Chiral two-photon Rabi model: lowest level of a sector

A doublet (σz = ±1, σ₊ = σ₋† = |↑⟩⟨↓|) couples to untruncated oscillators a and b. In units of a's quantum,
H = a†a + 0.5b†b + σz + 0.1(a²σ₊ + a†²σ₋) + 0.1(b†²σ₊ + b²σ₋).
Enclose the lowest energy E among the states that H connects to |0,0,↑⟩ (no quanta in a, none in b).

Bounds are rounded outwards (lower ones down, upper ones up). Gaps and misses come from the printed numbers.

b²σ₋ annihilates |0,0,↑⟩, and a†²σ₋ and b†²σ₊ alternately generate |0,0,↑⟩, |2,0,↓⟩, |2,2,↑⟩, |4,2,↓⟩, |4,4,↑⟩, …. In this chain d(n) = ⟨n|H|n⟩ and β(n) = ⟨n−1|H|n⟩², counting sites from 0.
|2j,2j,↑⟩: d(2j) = 2j + 0.5(2j) + 1 = 3j + 1, β(2j) = 0.01(2j)(2j−1).
|2j+2,2j,↓⟩: d(2j+1) = (2j+2) + 0.5(2j) − 1 = 3j + 1, β(2j+1) = 0.01(2j+2)(2j+1).
Thus d = 1, 1, 4, 4, 7, 7, 10, 10, … and β = 0, 0.02, 0.02, 0.12, 0.12, 0.3, 0.3, 0.56, ….

For any weight q > 0, a link can lower the energy by at most qψ(n)² + (β/q)ψ(n−1)², by a completed square. So H ≥ diag R, with R(n) = d(n) − q(n) − β(n+1)/q(n+1) and q(0) = 0. The weights q(2j) = 2j and q(2j+1) = 0.0625(2j+2) give
R(2j) = 3j + 1 − 2j − 0.16(2j+1) = 0.68j + 0.84,
R(2j+1) = 3j + 1 − 0.0625(2j+2) − 0.01(2j+1) = 2.855j + 0.865.
So R = 0.84, 0.865, 1.52, 3.72, 2.2, … and E ≥ R(0) = 0.84.

Now keep sites 0 to 3 exact. For the tail, q(2j) = 1.25(2j) and q(2j+1) = 0.625(2j+2) give
R(2j) = 3j + 1 − 1.25(2j) − 0.016(2j+1) = 0.468j + 0.984,
R(2j+1) = 3j + 1 − 0.625(2j+2) − 0.008(2j+1) = 1.734j − 0.258.
Beyond site 3, R(n) ≥ R(4) = 1.92 ≥ x = 0.8552, so there the pivots of H − x, eliminated inwards by p(n) = d(n) − x − β(n+1)/p(n+1), are at least q(n). From q(4) = 5, rounding down:
p(3): 3.1448 − 0.12/5 → 3.1208
p(2): 3.1448 − 0.12/3.1208 → 3.1063
p(1): 0.1448 − 0.02/3.1063 → 0.1383
p(0): 0.1448 − 0.02/0.1383 → 0.0001
All are positive, so E ≥ 0.8552. The state ψ = (20, −20, 1) has Σψ² = 801 and Σdψ² = 400 + 400 + 4 = 804, and the links subtract 2(400√0.02 + 20√0.02) ≥ 118.793, so ⟨H⟩ ≤ (804 − 118.793)/801 ≤ 0.8555.

The coupling lowers the level by S = d(0) − E ≈ 0.145. Each row is a separate certificate, whose pivots keep more digits than the worked ones.
last site kept | lower (pivots) | upper (chain cut there) | gap/S | time
1 | 0.8545 | 0.8586 | 0.028 | 4 ms
2 | 0.855312 | 0.855363 | 3.5e-4 | 4 ms
3 | 0.85532266 | 0.85532298 | 2.2e-6 | 3 ms
4 | 0.8553227178 | 0.8553227213 | 2.4e-8 | 4 ms

The bound 0.84 misses by 11% of S, of which 88% is ⟨R⟩ − R(0) and 12% the dropped squares. Uncertified, ⟨a†a⟩ ≈ 1.02, ⟨b†b⟩ ≈ 0.00214 and ⟨σz⟩ ≈ −0.022.

Site 0 has the same d as a neighbour, so nondegenerate perturbation theory about it doesn't exist.

With the couplings scaled by λ, new round weights, and the miss and S taken from each row's upper bound:
λ | bound from the least R | E | its miss/S
0.25 | 0.95950 | [0.96443, 0.96444] | 14%
0.5 | 0.9180 | [0.9284, 0.9285] | 15%
1.5 | 0.77500 | [0.78056, 0.78057] | 2.5%
2 | 0.6800 | [0.7041, 0.7042] | 8.2%
3 | 0.5100 | [0.5459, 0.5460] | 7.9%